Pairing of 13 active neutrons in the orbits above ¹³²Sn: quasi-spin bounds

Above a frozen core, the model keeps six levels (f7/2, p3/2, p1/2, h9/2, f5/2, i13/2) at ε = 0, 0.9, 1.4, 1.6, 2, 2.7 MeV, with room for 4, 2, 1, 5, 3, 7 time-reversed pairs. Of the 13 neutrons, one in h9/2 stays unpaired (seniority 1), and its fixed energy 1.6 is left out. With p_j pairs in level j, and S₊ = Σ S_j₊ creating a pair in any state,
H = 1.8 p₂ + 2.8 p₃ + 3.2 p₄ + 4 p₅ + 5.4 p₆ − G S₊S₋, G = 0.2 MeV.
Bound the lowest energy E in this sector.

Bounds are rounded outwards (lower ones down, upper ones up), and the terms that go into them to the safe side. Gaps come from the printed numbers, unless stated otherwise.

Blocking leaves Ω = 4, 2, 1, 4, 3, 7 places for 6 pairs. The levels are quasi-spins 2, 1, 1/2, 2, 3/2, 7/2, with S_j₊S_j₋ = p_j(Ω_j − p_j + 1). The Fermi sea p = (4, 2, 0, 0, 0, 0) gives E ≤ 3.6 − 0.2·(4·1 + 2·1) = 2.4. The total quasi-spin is ≤ 21/2, so its Casimir gives S₊S₋ ≤ 6·16 = 96 and E ≥ 3.6 − 0.2·96 = −15.6. The state φ that attains 96 fills each level to 2/7, and has energy (2/7)·69 − 19.2 ≤ 0.52.

Pair vibrations (RPA). Close the lowest level, with four pairs and energy 0. Let b = S_j₋/√Ω_j above and S_j₊/√Ω_j below. Then b†b is at most the number of excitations and [b, b†] ≤ 1, so Bogoliubov's sum of squares for true bosons, if stable, still bounds H from below. Give the bosons the coupling 0.084, and bound the other 0.116 of G by the Casimir. The modes solve
4/z + 2/(1.8 − z) + 1/(2.8 − z) + 4/(3.2 − z) + 3/(4 − z) + 7/(5.4 − z) = 1/0.084.
At z = 1.172 the left side is at most 3.413 + 3.185 + 0.615 + 1.973 + 1.061 + 1.656 < 1/0.084, so this chemical potential is stable, and the root below that is ≤ 0.722. Its shift from the closed level gives the zero-point energy, and the two extra pairs count at the chemical potential, so E ≥ 0 + 2·1.172 − (0.722 − 0) − 0.116·96 ≥ −9.52.

Cauchy–Schwarz. With weights w = 0.23, 0.14, 0.06, 0.19, 0.14, 0.24 of sum 1, S₊S₋ ≤ Σ S_j₊S_j₋/w_j, so H ≥ Σ f_j(p_j) with convex f_j:
f₁ = −(0.2/0.23) p(5 − p), increments −3.48, −1.74, 0, 1.74
f₂ = 1.8 p − (0.2/0.14) p(3 − p), increments −1.06, 1.80
f₃ = 2.8 p − (0.2/0.06) p(2 − p), increments −0.53
f₄ = 3.2 p − (0.2/0.19) p(5 − p), increments −1.01, 1.09, 3.20, 5.31
f₅ = 4 p − (0.2/0.14) p(4 − p), increments −0.29, 2.57, 5.43
f₆ = 5.4 p − (0.2/0.24) p(8 − p), increments −0.43, 1.23, 2.90, 4.57, 6.23, 7.90, 9.57
The 6 smallest increments end at −0.43 (next: −0.29) and give p = (2, 1, 1, 1, 0, 1), so E ≥ −5.218 − 1.058 − 0.534 − 1.011 + 0 − 0.434 ≥ −8.26.

Two-level pieces. Write H as a sum of five pieces, each with one step of the spectrum and a share of G, so that E is at least the sum of their minima. With q pairs above level k, a piece is tridiagonal in q, for two quasi-spins that Perron–Frobenius makes maximal.
k | piece | quasi-spins | q | lowest ≥
1 | 1.8 q − 0.074 S₊S₋ | 2, 17/2 | 2 to 6 | −0.137
2 | 1 q − 0.048 S₊S₋ | 3, 15/2 | 0 to 6 | −1.381
3 | 0.4 q − 0.018 S₊S₋ | 7/2, 7 | 0 to 6 | −0.602
4 | 0.8 q − 0.03 S₊S₋ | 11/2, 5 | 0 to 6 | −1.593
5 | 1.4 q − 0.03 S₊S₋ | 7, 7/2 | 0 to 6 | −1.869
Piece 1 has diagonal (0.936, 1.626, 2.612, 3.894, 5.472) and off-diagonal −0.074·(√180, √336, √390, √288). Shifted by 0.137, its pivots are 1.07, 0.844, 0.570, 0.284, 0.056 > 0.
Piece 2 has diagonal (−0.288, −0.2, 0.08, 0.552, 1.216, 2.072, 3.12) and off-diagonal −0.048·(√90, √280, √468, 24, √550, √360). Shifted by 1.381, its pivots are 1.09, 0.991, 0.810, 0.602, 0.393, 0.229, 0.88 > 0.
Piece 3 has diagonal (−0.216, −0.122, 0.044, 0.282, 0.592, 0.974, 1.428) and off-diagonal −0.018·(√168, √390, 24, √660, √600, √378). Shifted by 0.602, its pivots are 0.386, 0.339, 0.273, 0.201, 0.130, 0.0817, 0.53 > 0.
Summing all five, E ≥ −5.59.

Barta. No off-diagonal element of H is positive, so E is at least the least local energy Hψ/ψ of any ψ > 0. With the amplitude Π x_j^p_j on each placement of the 6 pairs, Hψ/ψ = Σ 2ε_j p_j − G[6 + (Σ p_j/x_j)(Σ (Ω_j − p_j) x_j)]. For x = 1, 0.675, 0.47, 0.424, 0.365, 0.295, the five lowest of the 254 fillings p and the highest are
(0, 0, 0, 0, 0, 6): 32.4 − 0.2·(6 + 20.339·8.906) ≥ −5.03
(4, 1, 1, 0, 0, 0): 4.6 − 0.2·(6 + 7.61·5.531) ≥ −5.02
(4, 2, 0, 0, 0, 0): 3.6 − 0.2·(6 + 6.963·5.326) ≥ −5.02
(0, 0, 0, 3, 3, 0): 21.6 − 0.2·(6 + 15.295·8.309) ≥ −5.02
(4, 0, 1, 1, 0, 0): 6 − 0.2·(6 + 8.487·5.782) ≥ −5.02
(1, 2, 0, 0, 0, 3): 19.8 − 0.2·(6 + 14.133·7.441) ≥ −2.44
So E ≥ −5.03.

The projected BCS state (S₁₊ + 0.59 S₂₊ + 0.44 S₃₊ + 0.4 S₄₊ + 0.33 S₅₊ + 0.25 S₆₊)⁶|blocked⟩/6! has a squared norm of about 13.5, the t⁶ coefficient of (1 + t)⁴ (1 + 0.3481 t)² (1 + 0.1936 t) (1 + 0.16 t)⁴ (1 + 0.1089 t)³ (1 + 0.0625 t)⁷. It has ⟨p⟩ ≈ 2.74, 0.824, 0.272, 0.934, 0.507, 0.720 and, from unrounded values, Σ 2ε_j⟨p_j⟩ ≤ 11.1509 and ⟨S₊S₋⟩ ≥ 74.8111, so E ≤ 11.1509 − 0.2·74.8111 ≤ −3.811. Barta's least and greatest local energies Hψ/ψ for a converged ψ > 0 (254 components, 30 ms) give −3.823 ≤ E ≤ −3.822, with ⟨p⟩ ≈ 2.75, 0.829, 0.274, 0.928, 0.504, 0.713. That upper bound is a gain of 6.222 MeV on the sea, of which this projected state misses 0.18%.

The column G = 0.2 gives the gap from each lower bound above to −3.822, as a share of that gain. The other two use their own gains, and retuned, unrounded bounds.
method | G = 0.05 | G = 0.2 | G = 0.8 | time
Casimir | 3891% | 189% | 26% | <1 ms
bosons | 18% | 92% | 16% | 0.2 s
Cauchy–Schwarz | 439% | 71% | 33% | 70 ms
two-level pieces | 475% | 28% | 0.94% | 80 ms
Barta | 285% | 19% | 0.61% | 50 ms